Raising a lower bound with T1 and T2 operators, a few at a time: 6 electrons in 5 orbitals of 1,2,4,5-tetrazine with its C4–H8 bond stretched to 1.65 Å

1,2,4,5-tetrazine (C₂H₂N₄, SMILES c1nncnn1, with its heavy atoms numbered from the left), with its C4–H8 bond stretched from 1.08 to 1.65 Å. Bond lengths in Å: N2–N3, N5–N6 1.30; N3–C4, C4–N5, C1–N6 1.32. We keep 6 electrons in 5 localized RHF/6-31G orbitals, and freeze the other 36. Filled in the mean field: 1 = sp(N5), 2 = π(N2–N3–C4), 3 = π(C4–N5–N6). Empty: 4 = π*(C1–N6–N5), 5 = π*(N3–C4–N5).

Let a_p and b_p remove an up and a down electron from orbital p, and E_pq = a_p†a_q + b_p†b_q. Then H = Σ h_pq E_pq + ½ Σ (pq|rs) (E_pq E_rs − δ_qr E_ps) is defined by these rounded integrals, with h_pq = h_qp and (pq|rs) = (qp|rs) = (rs|pq). Any others are set to zero. That can drop small repulsion integrals, apart from their mean field, which we add to h. With that and the rounding, this H is only a model of the active space. Energies are in millihartree.
h11 = −2726, h22 = −1956, h33 = −2416, h44 = −1729, h55 = −1865, h12 = −13, h13 = −6, h14 = 24, h15 = −57, h23 = −97, h24 = −26, h25 = 58, h34 = −263, h35 = −201, h45 = −174
(11|11) = 779, (11|22) = 220, (11|33) = 468, (11|44) = 370, (11|55) = 367, (22|22) = 443, (22|33) = 268, (22|44) = 258, (22|55) = 372, (33|33) = 443, (33|44) = 390, (33|55) = 372, (44|44) = 481, (44|55) = 292, (55|55) = 466
(13|13) = 37, (14|14) = 22, (15|15) = 23, (23|23) = 28, (24|24) = 31, (25|25) = 73, (34|34) = 86, (35|35) = 73, (45|45) = 39
(11|14) = −24, (11|15) = 36, (11|23) = 16, (11|24) = 23, (11|25) = −31, (11|34) = 115, (11|35) = 110, (11|45) = 103, (22|23) = 11, (22|24) = −50, (22|25) = 54, (22|35) = −35, (22|45) = −31, (33|15) = 11, (33|23) = 11, (33|24) = 27, (33|25) = −35, (33|34) = 47, (33|35) = 54, (33|45) = 64, (44|23) = −29, (44|24) = 52, (44|34) = −42, (44|35) = 51, (44|45) = 25, (55|23) = 51, (55|24) = −25, (55|25) = −31, (55|34) = 51, (55|35) = −31, (55|45) = 23
(13|14) = 26, (13|15) = 25, (14|15) = 18, (15|35) = 12, (23|24) = −12, (23|25) = −21, (23|34) = 24, (23|35) = −21, (24|25) = −22, (24|34) = −20, (24|35) = 14, (24|45) = 14, (25|34) = −10, (25|35) = 21, (25|45) = −24, (34|35) = 30, (34|45) = 33, (35|45) = 31

E₀ is the lowest energy of this finite-basis H for 6 electrons with total spin 0. ⟨H⟩ is linear in the moments γ_pq = ⟨E_pq⟩ and Γ(pq|rs) = ⟨E_pq E_rs⟩ − δ_qr γ_ps, the spin-free one- and two-electron reduced density matrices (RDMs). As H is real, we can take the state to be real, with γ_pq = γ_qp and Γ(pq|rs) = Γ(rs|pq) = Γ(qp|sr). Minimizing ⟨H⟩ over all values of the moments that meet a chosen set of necessary conditions is a semidefinite program, and gives a lower bound (the variational 2-RDM method, or bootstrap).

Our operators are the excitations E_pq, the triplet excitations M_pq = √6 b_p†a_q, the singlet pairs S_pq = b_q a_p + b_p a_q, the triplet pairs T_pq = √6 a_q a_p, the hole pairs S† and T†, and c_p = √2 a_p and c†. The square roots only clear fractions. Averaging a state over all directions of its spin leaves γ and Γ unchanged, so we always do so, for trial states too. Then γ and Γ determine the averages of our operators' products, through ⟨a_p†a_q⟩ = γ_pq/2, ⟨a_p†b_r†b_s a_q⟩ = [2Γ(pq|rs) + Γ(ps|rq)]/6 and ⟨a_p†a_r†a_s a_q⟩ = [Γ(pq|rs) − Γ(ps|rq)]/6, and the same with a and b exchanged.

The N-representability conditions that we impose are:
- Sum rules, two for the number of electrons and one for the total spin: Σ γ_pp = 6, Σ_r Γ(pq|rr) = 5γ_pq and Σ_r Γ(pr|rq) = −γ_pq.
- The square O†O has ⟨O†O⟩ ≥ 0 for every real combination O of the operators in a chosen basis, so that their moment matrix ⟨A†B⟩ is positive semidefinite. It has a block for each type of operator, and the constant 1 counts as type E. Complete blocks give the P (S, T), Q (S†, T†) and G (E, M) conditions.

For a cubic operator O, the three-body terms cancel in the anticommutator {O†, O} = O†O + OO†, which we take as its square. So ⟨{O†, O}⟩ ≥ 0 is one more condition on the same moments (Erdahl). Cubic operators in the basis get blocks of their own, with entries ⟨{A†, B}⟩. The blocks Ec and Ma hold the products E_pq c_r (spin 1/2) and M_pq a_r (spin 3/2), and if complete they give the T2 condition. Sc and Ta hold S_pq c_r (spin 1/2) and T_pq a_r (spin 3/2), and give T1. Not all are independent, as S_pq c_r + S_qr c_p + S_rp c_q = 0. As in the T2′ condition, block Ec can also take linear operators L′ and L″, through ⟨(O + L′)†(O + L′) + (O + L″)(O + L″)†⟩ ≥ 0.

This H is small enough to diagonalize, so we do that first. To make a trial state, we take the main kets of the exact lowest state, and optimize and round their amplitudes. This trial state, which we don't normalize, gives an upper bound. In its kets, pq creates the singlet pair a_p†b_q† + a_q†b_p†, and pp creates a_p†b_p†.
ψ = 1000|11 22 33⟩ − 88|11 22 44⟩ − 77|11 33 55⟩ − 59|11 22 55⟩ + 37|11 33 45⟩ − 36|11 22 45⟩ − 34|11 23 44⟩ + 31|11 23 55⟩ − 30|11 33 44⟩ − 17|11 24 35⟩ − 16|22 33 44⟩ − 16|22 33 55⟩ − 15|11 25 33⟩ − 15|22 33 45⟩ − 14|11 22 34⟩ + 14|11 44 55⟩ + 12|11 24 33⟩ + 11|11 25 34⟩ + 10|13 22 55⟩ − 5|15 22 33⟩ + 4|11 25 44⟩ + 4|11 34 55⟩ + 3|11 22 35⟩ + 3|33 44 55⟩ − 2|11 24 55⟩ + |22 44 55⟩
Its energy is U ≈ −8865.479, and its correlation energy, counted from its first ket, is 28. The orbitals hold 2.00, 1.97, 1.97, 0.03 and 0.03 electrons. By the gap we mean U minus the lower bound, and by a gain or loss a rise or fall of the lower bound. We also use E₀ to judge our progress and decide when to stop.

We start with every linear and quadratic operator in the basis. The bound is then −8867.471.

At each step we look for single operators or small groups that would rule out the current minimizer, and shortlist them, mainly by cheap estimates that use ψ. We try each candidate by solving again, and keep the one that raises the bound most per operator. Those that we show or work through are picked afterwards: the winner, and a sample that favours large gains and violations. Choices are made before rounding, and ties or very near ties are broken arbitrarily. Gains, losses and computed bounds follow from the rounded gaps, so a very small gain or loss shows as zero. Moments, matrix entries, weights and other diagnostics are each rounded from unrounded values, so they can disagree in the last digits, or show as zero when small. Numbers are computed in floating point unless they are called proved. Proved bounds are rounded outwards, and the windows between them come from the printed numbers, as do percentages. By the minimizer we mean the optimal moments, taken near their analytic centre if they aren't unique.

The dual solution is a certificate: it writes ⟨H⟩ as the bound plus nonnegative terms, such as weighted squares. A term's slack is its value in ψ, so the slacks add up to the gap and show where the bound, or ψ, falls short. In a tight certificate, an operator's square can therefore have a large weight only if the operator nearly annihilates ψ. A certificate's split into squares isn't unique, so squares that we quote in different places can come from different splits.

Step 1. The gap is 1.992. We try 22 candidates, and show 5.
Slack in each block or other part of the certificate, leaving out any that rounds to zero: E 0.56, M 0.31, S 0.21, S† 0.57, T† 0.34.
The off-diagonal moments that lower the minimizer's energy most, relative to ψ, are Γ(11|34) = −0.059 (−0.051 in ψ; coefficient 230 in ⟨H⟩, counting every term with this moment), Γ(34|34) = −0.189 (−0.173 in ψ; coefficient 86 in ⟨H⟩) and Γ(25|25) = −0.168 (−0.152 in ψ; coefficient 73 in ⟨H⟩).
Gains from some candidates: M23a5, M32a4 and M33a4 → 0.195; M23a5, M33a4 and M54a5 → 0.113; M42a5, M43a4 and M52a4 → 0.128; M43a5, M52a4 and M52a5 → 0.100; S35c4, S44c2 and S55c2 → 0.080.
A larger group can help where its members can't. So when progress is slow, we may also add many of a block's operators at once, and repeatedly drop those that the certificate needs least. Of the groups along the way that are small enough for one step (never over 14) and keep over 15% of the gain that the pruning starts with, we take the one that gains most per operator. Blocks that are hardly violated or lack fewer than four operators are left out. A dash means that the operators added gain too little to be worth pruning, or that pruning left no such group. In block Ec the pruning starts from only 64 of the missing operators.
block | lowest eigenvalue if complete | missing operators | gain from all | group left by pruning | its gain | per operator
Ec | −0.017 | 135 | 1.943 | E15c1, E22c4, E22c5, E33c4, E35c2, E35c3, E43c3, E45c5, E54c4, E54c5, E55c4 | 0.442 | 0.040
Ma | −0.017 | 50 | 1.843 | M23a5, M32a4, M32a5, M33a4, M42a4, M43a5, M52a3, M52a4, M53a4 | 0.941 | 0.105
Sc | −0.020 | 50 | 1.796 | S11c3, S22c1, S33c1, S34c1, S35c1, S35c4, S44c1, S44c2, S44c3, S45c1, S45c3, S55c1, S55c2, S55c3 | 0.593 | 0.042
We keep M23a5, M32a4, M32a5, M33a4, M42a4, M43a5, M52a3, M52a4 and M53a4.

In tables, O combines the new operators, and perhaps some already in the basis, so that its square has a negative average at the minimizer.

Steps 2 to 8, showing only what we keep:
step | gap | add | O | ⟨{O†, O}⟩ | in ψ | gain
2 | 1.051 | M22a4 | M22a4 − 0.5 M42a4 − 0.4 M52a4 + 0.3 M32a4 | −0.0055 | 0.0018 | 0.113
3 | 0.938 | M52a5 | M52a5 + 0.5 M22a4 + 0.5 M32a5 − 0.4 M52a4 − 0.3 M43a5 − 0.04 M52a3 | −0.0050 | 0.0024 | 0.090
4 | 0.848 | M34a5 | M53a4 − 0.5 M52a4 + 0.4 M52a5 + 0.04 M34a5 | −0.0014 | 0.0029 | 0.072
5 | 0.776 | M11a4 | M33a4 + 0.5 M11a4 − 0.3 M23a5 − 0.2 M32a4 − 0.1 M43a5 | −0.00092 | 0.00078 | 0.064
6 | 0.712 | M42a5 | M52a5 + 0.7 M42a5 − 0.6 M22a4 − 0.2 M32a4 | −0.0042 | 0.0019 | 0.061
7 | 0.651 | M51a2 | M32a5 − 0.5 M32a4 + 0.11 M23a5 − 0.03 M52a3 + 0.017 M51a2 | −0.00056 | 0.00061 | 0.051
8 | 0.600 | M22a5 | M22a5 − 0.6 M32a5 + 0.2 M23a5 + 0.2 M42a5 − 0.02 M51a2 + 0.02 M52a3 | −0.0025 | 0.0022 | 0.055

Step 9. The gap is 0.545. We try 39 candidates, and show 8.
Slack by part: E 0.13, M 0.08, S 0.08, S† 0.08, T† 0.04, Ma 0.14.
Terms with most slack, taking at most one from each block: the square of M42a4 − 0.83 M32a5 + 0.83 M52a4 − 0.81 M53a4 + … with weight 24 has 0.06; the square of M34 + 0.88 M25 + 0.51 M35 − 0.4 M24 + … with weight 25 has 0.06.
The minimizer has Γ(55|55) = 0.0246 (0.0233 in ψ) and Γ(44|55) = 0.013 (0.009 in ψ). For A = M52a5, B = M42a5 and C = M24a5,
⟨{A†, A}⟩ = 3γ55 − Γ(22|55) − 2Γ(25|52) − 3Γ(55|55) = 0.0201
⟨{A†, B}⟩ = 3γ45 − 2Γ(22|45) − Γ(24|52) − 3Γ(45|55) = −0.02695, ⟨{B†, B}⟩ = 3γ44 − 2Γ(22|44) + Γ(22|55) − Γ(24|42) − Γ(25|52) − 2Γ(44|55) − Γ(45|54) = 0.0383
⟨{A†, C}⟩ = −3Γ(24|25) = −0.221, ⟨{B†, C}⟩ = −3Γ(24|24) = 0.173, ⟨{C†, C}⟩ = 3γ22 − 2Γ(22|44) − 2Γ(22|55) − Γ(24|42) − Γ(25|52) + Γ(44|55) − Γ(45|54) = 5.81
So O = A + 0.6B + 0.02C has ⟨{O†, O}⟩ = −0.00082, against 0.00094 in ψ.
Adding M24a5 gains 0.073.
Gains from other candidates: M12a3 → 0.012; M13a4 → 0.018; M14a5 → 0.024; M22a3 → 0.033; M22a3, M31a5 and M33a5 → 0.087; M42a3 → 0.007; M51a4 → 0.024.
We keep M24a5, which takes two electrons from π*(C1–N6–N5) and π*(N3–C4–N5) and puts one into π(N2–N3–C4).

Step 10. The gap is 0.472. We try 37 candidates, and show 5.
add | O | ⟨{O†, O}⟩ | in ψ | gain
M12a4, M12a5 | M33a4 − 0.3 M23a5 − 0.24 M32a4 − 0.22 M12a5 + 0.15 M12a4 − 0.06 M43a5 | −0.00045 | 0.00087 | 0.040
M13a4, M22a3, M43a4 | M33a4 − 0.7 M22a5 − 0.47 M23a5 + 0.2 M22a3 + 0.1 M13a4 + 0.1 M43a4 | −0.00055 | 0.00094 | 0.053
M14a5 | M53a4 − 0.46 M52a4 + 0.2 M43a5 + 0.03 M34a5 + 0.02 M14a5 | −0.00081 | 0.0022 | 0.028
M22a3 | M22a5 − 0.6 M33a4 − 0.5 M22a3 + 0.5 M22a4 + 0.4 M23a5 | −0.00087 | 0.0011 | 0.022
M33a5 | M52a5 + 0.65 M42a5 + 0.53 M33a5 − 0.19 M23a5 + 0.02 M24a5 − 0.01 M51a2 | −0.00018 | 0.0011 | 0.009
We keep M14a5, which takes two electrons from π*(C1–N6–N5) and π*(N3–C4–N5) and puts one into sp(N5).

Step 11. The gap is 0.444. We try 36 candidates.
As a check, we then solve for each operator not yet in block Ma, with these gains: M11a2 → 0.021; M11a3 → 0.014; M11a5 → 0.012; M12a3 → 0.001; M12a4 → 0.009; M12a5 → 0.007; M13a4 → 0.014; M13a5 → 0.004; M21a2 → 0.004; M21a3 → 0.008; M21a4 → 0.004; M21a5 → 0.006; M22a3 → 0.022; M23a4 → 0.013; M31a2 → 0.009; M31a3 → 0.004; M31a4 → 0.004; M31a5 → 0.003; M32a3 → 0.021; M33a5 → 0.010; M41a2 → 0.011; M41a3 → 0.003; M41a4 → 0.006; M41a5 → 0.002; M42a3 → 0.009; M43a4 → 0.026; M44a5 → 0.016; M51a3 → 0.004; M51a4 → 0.016; M51a5 → 0.006; M53a5 → 0.002; M54a5 → 0.000.
The best of these is also the best of our candidates. We keep M43a4, which takes two electrons from π(C4–N5–N6) and π*(C1–N6–N5) and puts one into π*(C1–N6–N5).

Step 12. The gap is 0.418. We try 35 candidates, and show 3.
add | O | ⟨{O†, O}⟩ | in ψ | gain
M13a4 | M33a4 − 0.57 M22a4 − 0.44 M32a4 − 0.32 M23a5 + 0.23 M43a4 + 0.1 M13a4 | −0.000066 | 0.00075 | 0.011
M32a3 | M22a4 − M32a3 − 0.8 M22a5 + 0.8 M32a4 − 0.3 M33a4 − 0.2 M43a5 | −0.0010 | 0.0016 | 0.018
M44a5 | M44a5 − M52a5 − 0.8 M22a4 − 0.8 M42a5 + 0.1 M23a5 − 0.04 M24a5 | −0.0010 | 0.0014 | 0.030
We keep M44a5, which takes two electrons from π*(C1–N6–N5) and π*(N3–C4–N5) and puts one into π*(C1–N6–N5). The new certificate has M44a5 in the square of M44a5 − 0.88 M52a5 − 0.83 M42a5 + 0.45 M11a4 + …, with weight 22.

Step 13. The gap is 0.388. We try 34 candidates, and show 11.
Terms with most slack: the square of M34 + 0.84 M25 + 0.45 M35 − 0.44 M24 + … with weight 28 has 0.044; the square of M52a5 + 0.81 M42a5 − 0.59 M44a5 + 0.36 M32a5 + … with weight 37 has 0.038; the square of E34 + 0.61 E35 − 0.58 E25 + 1.26 + … with weight 62 has 0.035.
The minimizer has Γ(33|34) = −0.0295 (−0.0281 in ψ; coefficient 94 in ⟨H⟩) and Γ(13|33) = 0.0004 (−0.0003 in ψ; coefficient 0 in ⟨H⟩). For A = M33a5, B = M23a5, C = M31a5 and D = M43a5,
⟨{A†, A}⟩ = 3γ33 − 3Γ(33|33) − Γ(33|55) − 2Γ(35|53) = 0.01516
⟨{A†, B}⟩ = 3γ23 − 3Γ(23|33) − 2Γ(23|55) − Γ(25|53) = 0.03577, ⟨{B†, B}⟩ = 3γ22 − 2Γ(22|33) − 2Γ(22|55) − Γ(23|32) − Γ(25|52) + Γ(33|55) − Γ(35|53) = 0.09652
⟨{A†, C}⟩ = −3Γ(13|33) + Γ(13|55) − Γ(15|53) = −0.00548, ⟨{B†, C}⟩ = −3Γ(13|23) = 0.0003, ⟨{C†, C}⟩ = 3γ33 − 2Γ(11|33) + Γ(11|55) − Γ(13|31) − Γ(15|51) − 2Γ(33|55) − Γ(35|53) = 0.0385
⟨{A†, D}⟩ = 3γ34 − 3Γ(33|34) − 2Γ(34|55) − Γ(35|54) = 0.01084, ⟨{B†, D}⟩ = 3γ24 − Γ(23|34) − 2Γ(24|33) − 2Γ(24|55) − Γ(25|54) = −0.0006, ⟨{C†, D}⟩ = −3Γ(13|43) = 0.0004, ⟨{D†, D}⟩ = 3γ44 − 2Γ(33|44) + Γ(33|55) − Γ(34|43) − Γ(35|53) − 2Γ(44|55) − Γ(45|54) = 0.095
So O = A − 0.37B + 0.15C − 0.1D has ⟨{O†, O}⟩ = −0.00018, against 0.00087 in ψ.
Adding M31a5 and M33a5 gains 0.043, and separately they gain 0.001 and 0.021.
Gains from other candidates: M11a2 → 0.016; M21a5 → 0.011; M22a3 → 0.017; M23a4 → 0.009; M31a3 → 0.003; M31a5, M32a3 and M33a5 → 0.052; M32a3 → 0.016; M33a5 → 0.021; M41a2 → 0.021; M51a4 → 0.018.
We keep M31a5 and M33a5. Since M31a5 takes an electron from the nearly empty π*(N3–C4–N5), and its adjoint puts an electron into the nearly full sp(N5), both nearly annihilate ψ, and its square averages to only 0.038 there.

Step 14. The gap is 0.345. We try 31 candidates, and show 11.
The minimizer has Γ(15|35) = −0.027 (−0.019 in ψ; coefficient 24 in ⟨H⟩) and γ23 = 0.00027 (0.00001 in ψ; coefficient −194 in ⟨H⟩). For A = M33a5, B = M23a5, C = M34a5 and D = M51a3,
⟨{A†, A}⟩ = 3γ33 − 3Γ(33|33) − Γ(33|55) − 2Γ(35|53) = 0.015588
⟨{A†, B}⟩ = 3γ23 − 3Γ(23|33) − 2Γ(23|55) − Γ(25|53) = 0.035766, ⟨{B†, B}⟩ = 3γ22 − 2Γ(22|33) − 2Γ(22|55) − Γ(23|32) − Γ(25|52) + Γ(33|55) − Γ(35|53) = 0.09733
⟨{A†, C}⟩ = −3Γ(33|34) + Γ(34|55) − Γ(35|54) = 0.0835, ⟨{B†, C}⟩ = −3Γ(23|43) = −0.0034, ⟨{C†, C}⟩ = 3γ33 − 2Γ(33|44) − 2Γ(33|55) − Γ(34|43) − Γ(35|53) + Γ(44|55) − Γ(45|54) = 5.81
⟨{A†, D}⟩ = 3Γ(15|35) = −0.0805, ⟨{B†, D}⟩ = 3Γ(15|25) = 0.0184, ⟨{C†, D}⟩ = 0, ⟨{D†, D}⟩ = 3γ55 + Γ(11|33) − 2Γ(11|55) − Γ(13|31) − Γ(15|51) − 2Γ(33|55) − Γ(35|53) = 5.83
So O = A − 0.37B − 0.015C + 0.015D has ⟨{O†, O}⟩ = −0.00010, against 0.00055 in ψ.
Adding M51a3 gains 0.021.
Gains from other candidates: M11a2 → 0.009; M11a3 → 0.003; M12a4, M12a5 and M13a5 → 0.039; M13a4 → 0.011; M21a2 → 0.006; M21a3 → 0.007; M22a3 → 0.017; M32a3 → 0.009; M42a3 → 0.004; M51a4 → 0.012.
We keep M51a3, which takes two electrons from sp(N5) and π(C4–N5–N6) and puts one into π*(N3–C4–N5).

Step 15. The gap is 0.324. We try 30 candidates, and show 1.
add | O | ⟨{O†, O}⟩ | in ψ | gain
M22a3 | M22a4 − 0.45 M22a3 + 0.35 M32a4 − 0.1 M42a5 + 0.005 M24a5 + 0.005 M52a3 | −0.000065 | 0.00019 | 0.015
We keep M22a3, which takes two electrons from π(N2–N3–C4) and π(C4–N5–N6) and puts one into π(N2–N3–C4).

Step 16. The gap is 0.309. We try 29 candidates, and show 1.
add | O | ⟨{O†, O}⟩ | in ψ | gain
M42a3 | (no short one found with round coefficients and a sizeable violation) | – | – | 0.014
We keep M42a3, which takes two electrons from π(N2–N3–C4) and π(C4–N5–N6) and puts one into π*(C1–N6–N5).

Step 17. The gap is 0.295. We try 28 candidates, and show 2.
add | O | ⟨{O†, O}⟩ | in ψ | gain
M11a3, M12a4, M12a5, M13a5 | (no short one found with round coefficients and a sizeable violation) | – | – | 0.047
M12a4, M23a4 | M23a4 + 0.9 M33a4 + 0.7 M22a5 + 0.5 M23a5 + 0.2 M12a4 − 0.03 M42a3 | −0.00055 | 0.0010 | 0.021
We keep M11a3, M12a4, M12a5 and M13a5. Since M13a5 puts an electron into the nearly full sp(N5), and its adjoint puts an electron into the nearly full π(C4–N5–N6), both nearly annihilate ψ, and its square averages to only 0.064 there.

Step 18. The gap is 0.248. We try 23 candidates, and show 1.
add | O | ⟨{O†, O}⟩ | in ψ | gain
M21a4 | (no short one found with round coefficients and a sizeable violation) | – | – | 0.009
We keep M21a4, which takes two electrons from sp(N5) and π*(C1–N6–N5) and puts one into π(N2–N3–C4).

Step 19. The gap is 0.239. We try 22 candidates, and show 2.
Terms with most slack: the square of M34 + 0.79 M25 + 0.55 M35 − 0.42 M24 + … with weight 29 has 0.036; the square of M33a5 + 0.94 M42a5 + 0.85 M53a4 − 0.78 M22a4 + … with weight 15 has 0.033; the square of S23† − 0.96 S33† + 0.25 S22† − 0.19 S14† + … with weight 42 has 0.022.
add | O | ⟨{O†, O}⟩ | in ψ | gain
M23a4 | M22a5 + 0.94 M23a4 + 0.7 M23a5 + 0.5 M33a4 + 0.1 M12a4 − 0.03 M42a3 | −0.00037 | 0.00040 | 0.012
M31a4, M41a2, M41a3 | (no short one found with round coefficients and a sizeable violation) | – | – | 0.043
We keep M31a4, M41a2 and M41a3. To see why M31a4 and M41a3 go together, note that M31a4|11 22 44⟩ = −M41a3|11 22 33⟩. These kets have amplitudes −88 and 1000 in ψ, so they cancel in M31a4 − 0.088 M41a3. Its square averages to 0.019 in ψ, against 0.065 for M31a4 alone.

Step 20. The gap is 0.196. We try 16 candidates, and show 1.
add | O | ⟨{O†, O}⟩ | in ψ | gain
M23a4 | M22a5 + M23a4 + 0.7 M23a5 + 0.6 M33a4 + 0.12 M12a4 − 0.033 M42a3 | −0.00012 | 0.00046 | 0.008
We keep M23a4, which takes two electrons from π(C4–N5–N6) and π*(C1–N6–N5) and puts one into π(N2–N3–C4). The new certificate has M23a4 in the square of M23a4 + 0.94 M22a5 + 0.64 M23a5 + 0.57 M33a4 + …, with weight 13, and its cross terms with M23a4 supply −34 of the coefficient −62 of Γ(22|45) in ⟨H⟩.

Step 21. The gap is 0.188. We try 15 candidates, and show 1.
Slack by part: E 0.025, M 0.032, S 0.015, S† 0.043, T† 0.004, Ma 0.069.
add | O | ⟨{O†, O}⟩ | in ψ | gain
M13a4, M21a5 | (no short one found with round coefficients and a sizeable violation) | – | – | 0.016
We keep M13a4 and M21a5. Note that M21a5|11 33 55⟩ = −M51a2|11 22 33⟩. These kets have amplitudes −77 and 1000 in ψ, so they cancel in M21a5 − 0.077 M51a2. Its square averages to 0.018 in ψ, against 0.054 for M21a5 alone. The new certificate has M21a5 in the square of M31a4 + 0.69 M21a5 − 0.53 M12a5 − 0.51 M13a5 + …, with weight 21.

Step 22. The gap is 0.172. We try 15 candidates, and show 1.
add | O | ⟨{O†, O}⟩ | in ψ | gain
M41a4 | (no short one found with round coefficients and a sizeable violation) | – | – | 0.006
We keep M41a4, which takes two electrons from sp(N5) and π*(C1–N6–N5) and puts one into π*(C1–N6–N5).

Step 23. The gap is 0.166. We try 16 candidates, and show 6.
Terms with most slack: the square of M31a4 − 0.63 M22a4 + 0.6 M21a5 − 0.52 M33a4 + … with weight 27 has 0.034; the square of E35 + 0.6 E34 + 0.35 E15 + 0.29 E24 + … with weight 89 has 0.018; the square of S23† − 0.54 S33† − 0.27 S14† + 0.21 S34† + … with weight 54 has 0.016.
Gains from some candidates: M11a2 → 0.002; M11a2 and M12a3 → 0.004; M11a2, M21a3 and M41a5 → 0.007; M21a2 → 0.001; M41a5 → 0.002; M51a5 → 0.001.
We again add many operators at once and prune them. In block Ec the pruning starts from only 64 of the missing operators.
block | lowest eigenvalue if complete | missing operators | gain from all | group left by pruning | its gain | per operator
Ec | −0.0014 | 135 | 0.118 | – | – | –
Ma | −0.00045 | 13 | 0.017 | M31a2, M32a3, M41a5 | 0.009 | 0.0030
Sc | −0.00077 | 50 | 0.033 | S22c3, S22c4, S22c5, S23c1, S24c1, S25c1, S33c1, S33c2, S33c4, S35c1, S44c1, S45c1, S55c1, S55c3 | 0.005 | 0.0004
We keep M31a2, M32a3 and M41a5.

Step 24. The gap is 0.157. We try 7 candidates, and show 1.
add | O | ⟨{O†, O}⟩ | in ψ | gain
M21a3 | (no short one found with round coefficients and a sizeable violation) | – | – | 0.003
We keep M21a3, which takes two electrons from sp(N5) and π(C4–N5–N6) and puts one into π(N2–N3–C4).

At step 24 we also tried adding many operators at once and pruning them, but got no better small group. With 41 operators added, the bound is −8865.633 and the gap is 0.154. We stop here, after trying one more step and undoing it, because its best candidate, M12a3 and M21a2, would gain 0.003, which is only 0.0015 per operator. Adding many operators at once and pruning them gives no better small group.

Gains from completing one block: Ec → 0.106; Ma → 0.005; Sc → 0.025; Ta → 0.000.
Completing every cubic block would leave a gap of 0.047.

The sum-of-squares certificate for the conditions that we chose, rounded to rational numbers and verified in exact arithmetic, proves E₀ ≥ −8865.633. These are some of its main squares:
weight | operator | slack
67 | M33a4 + 0.33 M44a5 + 0.27 M22a4 − 0.24 M31a4 + … | 0.015
51 | M32a5 + 0.6 M22a4 + 0.35 M44a5 + 0.33 M52a5 + … | 0.006
33 | M22a5 + 0.44 M23a4 + 0.42 M23a5 + 0.25 M42a5 + … | 0.005
30 | M22a3 − 0.49 M53a4 − 0.39 M43a5 − 0.3 M44a5 + … | 0.006
24 | M22a4 + 0.77 M11a4 + 0.59 M44a5 + 0.52 M32a4 + … | 0.009
21 | M33a5 − 0.7 M23a5 + 0.64 M11a3 − 0.57 M23a4 + … | 0.006

With the trial state, we have proved −8865.633 ≤ E₀ ≤ −8865.478, a window of 0.155, or 0.55% of ψ's correlation energy. Our earlier diagonalization gave E₀ ≈ −8865.521, so the lower bound is off by 0.112 and the upper by 0.043.